Ground state of a quantum graph with two independent loops and seven Dirichlet ends

The wires are AB, BC, BD, BE, BG, CF, EG, EH, FI, HJ, IL, JK, JM, KM, CO, FO, GO, HO, IO, KO, MO of length 1. On each, the Hamiltonian is −d²/dx². At an end marked O, ψ = 0. At the vertices A to M, ψ is continuous and its outgoing slopes add up to zero. Bound the lowest level λ₁.

Bounds are rounded outwards (lower ones down, upper ones up), and the tabulated energies are rounded up. Gaps come from the printed bounds.

The total length is 21, and cutting AB, BD or IL would isolate a part from O, so rearrangement onto an interval with one free end gives λ₁ ≥ π²/1764 ≥ 0.00559.

The torsion function w solves −w″ = 1. Its vertex values, named after the vertices, obey Σ(own − neighbour's)/ℓ = Σℓ/2, summed over a vertex's wires, of lengths ℓ:

2A − 2B = 1
−2A + 10B − 2C − 2D − 2E − 2G = 5
−2B + 6C − 2F = 3
−2B + 2D = 1
−2B + 6E − 2G − 2H = 3
−2C + 6F − 2I = 3
−2B − 2E + 6G = 3
−2E + 6H − 2J = 3
−2F + 6I − 2L = 3
−2H + 6J − 2K − 2M = 3
−2J + 6K − 2M = 3
−2I + 2L = 1
−2J − 2K + 6M = 3

So (A, B, C, D, E, F, G, H, I, J, K, L, M) = (3356, 3025, 1800, 3356, 2714, 1382, 2244, 1880, 1353, 1933, 1463, 1684, 1463)/662.

wire | ℓ | w, with x from the first end | maximum | ∫w | ∫w²
AB | 1 | 1678/331 − x²/2 | 5.069 at A | 4.90282 | 24.06
BC | 1 | 3025/662 − 447x/331 − x²/2 | 4.569 at B | 3.72759 | 14.18
BD | 1 | 3025/662 + x − x²/2 | 5.069 at D | 4.90282 | 24.06
BE | 1 | 3025/662 + 10x/331 − x²/2 | 4.570 at x = 10/331 | 4.41793 | 19.54
BG | 1 | 3025/662 − 225x/331 − x²/2 | 4.569 at B | 4.06294 | 16.62
CF | 1 | 900/331 − 87x/662 − x²/2 | 2.719 at C | 2.48666 | 6.22
EG | 1 | 1357/331 − 139x/662 − x²/2 | 4.100 at E | 3.82805 | 14.70
EH | 1 | 1357/331 − 503x/662 − x²/2 | 4.100 at E | 3.55312 | 12.76
FI | 1 | 691/331 + 151x/331 − x²/2 | 2.192 at x = 151/331 | 2.14904 | 4.62
HJ | 1 | 940/331 + 192x/331 − x²/2 | 3.008 at x = 192/331 | 2.96324 | 8.78
IL | 1 | 1353/662 + x − x²/2 | 2.544 at L | 2.37714 | 5.67
JK | 1 | 1933/662 − 139x/662 − x²/2 | 2.920 at J | 2.64829 | 7.06
JM | 1 | 1933/662 − 139x/662 − x²/2 | 2.920 at J | 2.64829 | 7.06
KM | 1 | 1463/662 + x/2 − x²/2 | 2.335 at x = 1/2 | 2.29330 | 5.26
CO | 1 | 900/331 − 1469x/662 − x²/2 | 2.719 at C | 1.44285 | 2.70
FO | 1 | 691/331 − 1051x/662 − x²/2 | 2.088 at F | 1.12714 | 1.64
GO | 1 | 1122/331 − 1913x/662 − x²/2 | 3.390 at G | 1.77820 | 4.12
HO | 1 | 940/331 − 1549x/662 − x²/2 | 2.840 at H | 1.50327 | 2.93
IO | 1 | 1353/662 − 511x/331 − x²/2 | 2.044 at I | 1.10524 | 1.57
KO | 1 | 1463/662 − 566x/331 − x²/2 | 2.210 at K | 1.18832 | 1.82
MO | 1 | 1463/662 − 566x/331 − x²/2 | 2.210 at M | 1.18832 | 1.82

For a positive function, the least value of −w″/w is a lower bound (Barta), so λ₁ ≥ 1/max w ≥ 0.1972. As a trial state, w gives λ₁ ≤ ∫w/∫w² ≈ 56.295/187.19, at most 0.3008.

Grounding one more vertex (ψ = 0 there) gives a lowest level of at most λ₂. The new torsion function peaks at 3.040 for A, 2.384 for B, 29/8 for C, 3.040 for D, 2.674 for E, 4.620 for F, 86/29 for G, 88/21 for H, 49/10 for I, 4.704 for J, 157/32 for K, 4.989 for L and 157/32 for M. With B grounded it has A = 1/2, C = 25/26, D = 1/2, E = 24/17, F = 18/13, G = 33/34, H = 30/17, I = 22/13, J = 81/34, K = 33/17, L = 57/26, M = 33/17 and peaks on JK and on JM, so Barta gives λ₂ ≥ 0.419.

With more digits, the energy of w is 56.2946/187.188 ≈ 0.300738, and its variance is 21/187.188 − 0.300738² ≈ 0.021743. Temple's bound is 0.300738 − 0.021743/(0.419 − 0.300738), so λ₁ ≥ 0.1168, no better than Barta's 0.1972. Each further step solves −v″ = w and replaces w by v. The table gives its energy and variance, and Temple's bound both with λ₂ ≥ 0.419 and with λ₂ ≥ 0.571, which an exact count of levels proves.

step | upper | variance | lower, with 0.419 | with 0.571 | smaller gap/upper | time so far
1 | 0.30074 | 0.021743 | 0.1168 | 0.2202 | 27% | <1 ms
2 | 0.28005 | 0.00168 | 0.2679 | 0.2742 | 2.1% | 4 ms
3 | 0.2763 | 0.00032 | 0.2740 | 0.2752 | 0.40% | 8 ms
4 | 0.27557 | 6.1×10⁻⁵ | 0.27514 | 0.27536 | 0.076% | 10 ms